Handy–Bessis bounds for the asymmetric double well x⁴ − 4x² − 0.5x

A particle on the whole line has H = p² + V, with V = x⁴ − 4x² − 0.5x and ħ = 2m = 1. V has a local minimum of −4.71 at x ≈ 1.44; a local minimum of −3.30 at x ≈ −1.38; a local maximum of 0.0156 at x ≈ −0.0626. Bound the lowest level, E₀.

Bounds, including derived ones, are rounded outwards (lower ones down, upper ones up). Widths come from the printed numbers.

The lowest state has no node, so μₜ = ∫xᵗψ dx are the moments of a positive measure. For a test function h, (H − E)h = R with
  R = −h″ + (x⁴ − 4x² − 0.5x − E)h.
At E = E₀, ∫Rψ dx = 0. Taking h = xᵗ gives
  μₜ₊₄ − 4μₜ₊₂ − 0.5μₜ₊₁ − Eμₜ − t(t − 1)μₜ₋₂ = 0
With μ₀ = 1, in terms of E, μ₁, μ₂ and μ₃,
  μ₄ = E + 0.5μ₁ + 4μ₂
  μ₅ = Eμ₁ + 0.5μ₂ + 4μ₃
  μ₆ = 2 + 4E + 2μ₁ + 16μ₂ + Eμ₂ + 0.5μ₃
  μ₇ = 0.5E + 6.25μ₁ + 4Eμ₁ + 4μ₂ + 16μ₃ + Eμ₃

Their Hankel matrix must be positive. For instance,
  μ₂μ₄ − μ₃² = Eμ₂ + 0.5μ₁μ₂ + 4μ₂² − μ₃² ≥ 0
  μ₄μ₆ − μ₅² = 2E + 4E² + μ₁ + 4Eμ₁ + 8μ₂ + 32Eμ₂ + E²μ₂ + 0.5Eμ₃ + μ₁² − E²μ₁² + 16μ₁μ₂ − 0.5Eμ₁μ₂ + 0.25μ₁μ₃ − 8Eμ₁μ₃ + 63.75μ₂² + 4Eμ₂² − 2μ₂μ₃ − 16μ₃² ≥ 0
Where that fails, some h has R > 0, which the integral above forbids at E₀. At E = −3.3,
  h = x⁶ − 10x⁴ − 3x³ + 30x² + 40
  h″ = 30x⁴ − 120x² − 18x + 60
  R = x¹⁰ − 14x⁸ − 3.5x⁷ + 73.3x⁶ + 17x⁵ − 141.5x⁴ − 24.9x³ + 59x² − 2x + 72
R is positive, with minimum 1.7 at x ≈ 1.40. As h > 0 too, the local energy E + R/h exceeds E, and E₀ > −3.3 (Barta).
At E = −1,
  h = x⁸ − 18x⁶ − 2x⁵ + 110x⁴ + 30x³ − 180x² − 100x − 230
  h″ = 56x⁶ − 540x⁴ − 40x³ + 1320x² + 180x − 360
  R = x¹² − 22x¹⁰ − 2.5x⁹ + 183x⁸ + 47x⁷ − 693x⁶ − 277x⁵ + 1125x⁴ + 560x³ − 530x² − 165x + 130
R is positive, with minimum 4.0 at x ≈ −1.79. Here h changes sign at x ≈ −2.26 and 2.25. Kept only where h < 0, so that hR < 0, the test function is a trial state of energy below E, so E₀ < −1.
The table has the best bounds found as more moments are used, each with an exactly checked h. Diagonalization guides the search for E. The interval's width is relative to the first excitation energy, E₁ − E₀ ≈ 1.22.

moments up to | matrix size | E₀ | width | seconds
x⁴ | 3 | ≥ −4.73 | — | 0.02
x⁶ | 4 | ≥ −4.73 | — | 0.02
x⁸ | 5 | ≥ −4.31 | — | 0.02
x¹⁰ | 6 | [−2.94, 0.56] | 2.9 | 0.03
x¹² | 7 | [−2.94, −1.21] | 1.4 | 0.04
x¹⁴ | 8 | [−2.60, −1.50] | 0.90 | 0.04
x¹⁶ | 9 | [−2.29, −1.69] | 0.49 | 0.05
x²⁰ | 11 | [−2.158, −2.03] | 0.10 | 0.07
x²⁴ | 13 | [−2.128, −2.103] | 0.020 | 0.1
x²⁸ | 15 | [−2.1128, −2.1085] | 0.0035 | 0.1
x³² | 17 | [−2.11063, −2.1098] | 6.8×10⁻⁴ | 0.2
x⁴⁰ | 21 | [−2.110430, −2.110409] | 1.7×10⁻⁵ | 0.3

Any positive factor may multiply both the measure and the test function, which changes the recursion. With moments up to x²⁰, and factors scaled to the diagonalized state's size:

factor | E₀ | width
exp(−0.06x²) | [−2.157, −2.066] | 0.075
exp(−0.16x²) | [−2.151, −2.090] | 0.050
exp(−0.4x²) | [−2.122, −2.099] | 0.019

With the factor exp(−0.4x²),
  R = −h″ + 1.6xh′ + (x⁴ − 4.64x² − 0.5x + 0.8 − E)h
  μₜ₊₄ − 4.64μₜ₊₂ − 0.5μₜ₊₁ + [0.8(2t + 1) − E]μₜ − t(t − 1)μₜ₋₂ = 0
At E = −2.4,
  h = x⁸ − 10x⁶ − 5x⁵ + 20x⁴ + 20x³ + 66x² + 24x + 45
  h′ = 8x⁷ − 60x⁵ − 25x⁴ + 80x³ + 60x² + 132x + 24
  h″ = 56x⁶ − 300x⁴ − 100x³ + 240x² + 120x + 132
  R = x¹² − 14.64x¹⁰ − 5.5x⁹ + 82.4x⁸ + 48.2x⁷ − 208.3x⁶ − 134.8x⁵ + 220.76x⁴ + 115.64x³ − 38.4x² − 27.3x + 12
R is positive, with minimum 4.8 at x ≈ 0.313. Also h > 0, so E₀ > −2.4.

moments up to | E₀ with this factor | width | seconds
x⁴ | ≥ −5.36 | — | 0.01
x⁶ | [−3.42, 1.08] | 3.7 | 0.02
x⁸ | [−3.42, −0.87] | 2.1 | 0.02
x¹⁰ | [−3.04, −1.23] | 1.5 | 0.02
x¹² | [−2.31, −1.35] | 0.79 | 0.03
x¹⁴ | [−2.28, −1.92] | 0.30 | 0.03
x¹⁶ | [−2.21, −2.063] | 0.12 | 0.05
x²⁰ | [−2.122, −2.099] | 0.019 | 0.06
x²⁴ | [−2.1112, −2.1080] | 0.0026 | 0.07
x²⁸ | [−2.11070, −2.11028] | 3.4×10⁻⁴ | 0.1
x³² | [−2.110447, −2.110396] | 4.2×10⁻⁵ | 0.1
x⁴⁰ | [−2.11041569, −2.11041495] | 6.1×10⁻⁷ | 0.3

E₀ is concave in the coefficient of x in V, with slope ⟨x⟩. The same method gives E₀ ≥ −2.2244006 at −0.6 and E₀ ≥ −2.000722 at −0.4. The chords to E₀ ≤ −2.11041495 at −0.5 put ⟨x⟩ in [1.096, 1.140], and diagonalization gives 1.121.

Perturbation theory about the oscillator 0.64x², whose lowest state is exp(−0.4x²), multiplies that state by 1 + h₁ + h₂ + …, with
  h₁ = (200x + 553x² − 100x⁴)/640
  h₂ = (909000x + 1060755x² + 463600x³ + 556677x⁴ − 120000x⁵ − 231800x⁶ + 30000x⁸)/2457600
Its partial sums, of the terms as rounded, compare with the best bounds on E₀ as follows.

order | energy term | sum | (sum − nearer bound)/(E₁ − E₀)
0 and 1 | −297/320 ≈ −0.928 | −0.928 | 0.97
2 | ≈ −0.863 | −1.791 | 0.26
3 | ≈ 0.822 | −0.969 | 0.94
4 | ≈ −13.135 | −14.104 | −9.8
5 | ≈ 175.228 | 161.124 | 130

Let E* be the lowest level for V = x⁴ − 4x² − 0.25x. With test functions exp(−0.4x²) h,
  R = −h″ + 1.6xh′ + (x⁴ − 4.64x² − 0.25x + 0.8 − E)h
  μₜ₊₄ − 4.64μₜ₊₂ − 0.25μₜ₊₁ + [0.8(2t + 1) − E]μₜ − t(t − 1)μₜ₋₂ = 0
  μ₄ = −0.8 + E + 0.25μ₁ + 4.64μ₂
  μ₅ = −2.4μ₁ + Eμ₁ + 0.25μ₂ + 4.64μ₃
  μ₆ = (−4280 + 11600E + 2900μ₁ + 43824μ₂ + 2500Eμ₂ + 625μ₃)/2500
At E = −3.6,
  h = x² + 1
  h′ = 2x
  h″ = 2
  R = x⁶ − 3.64x⁴ − 0.25x³ + 2.96x² − 0.25x + 2.4
R is positive, with minimum 0.69 at x ≈ 1.43. Also h > 0, so E* > −3.6.
At E = −0.5,
  h = x⁴ − 4x² − 4
  h′ = 4x³ − 8x
  h″ = 12x² − 8
  R = x⁸ − 8.64x⁶ − 0.25x⁵ + 22.26x⁴ + x³ − 11.44x² + x + 2.8
R is positive, with minimum 0.38 at x ≈ −0.605. Here h changes sign at x ≈ ±2.20, so E* < −0.5.
Moments up to x⁴⁰ put E* in [−1.85007613, −1.85007540], and E* − E₀ in [0.26033882, 0.26034029].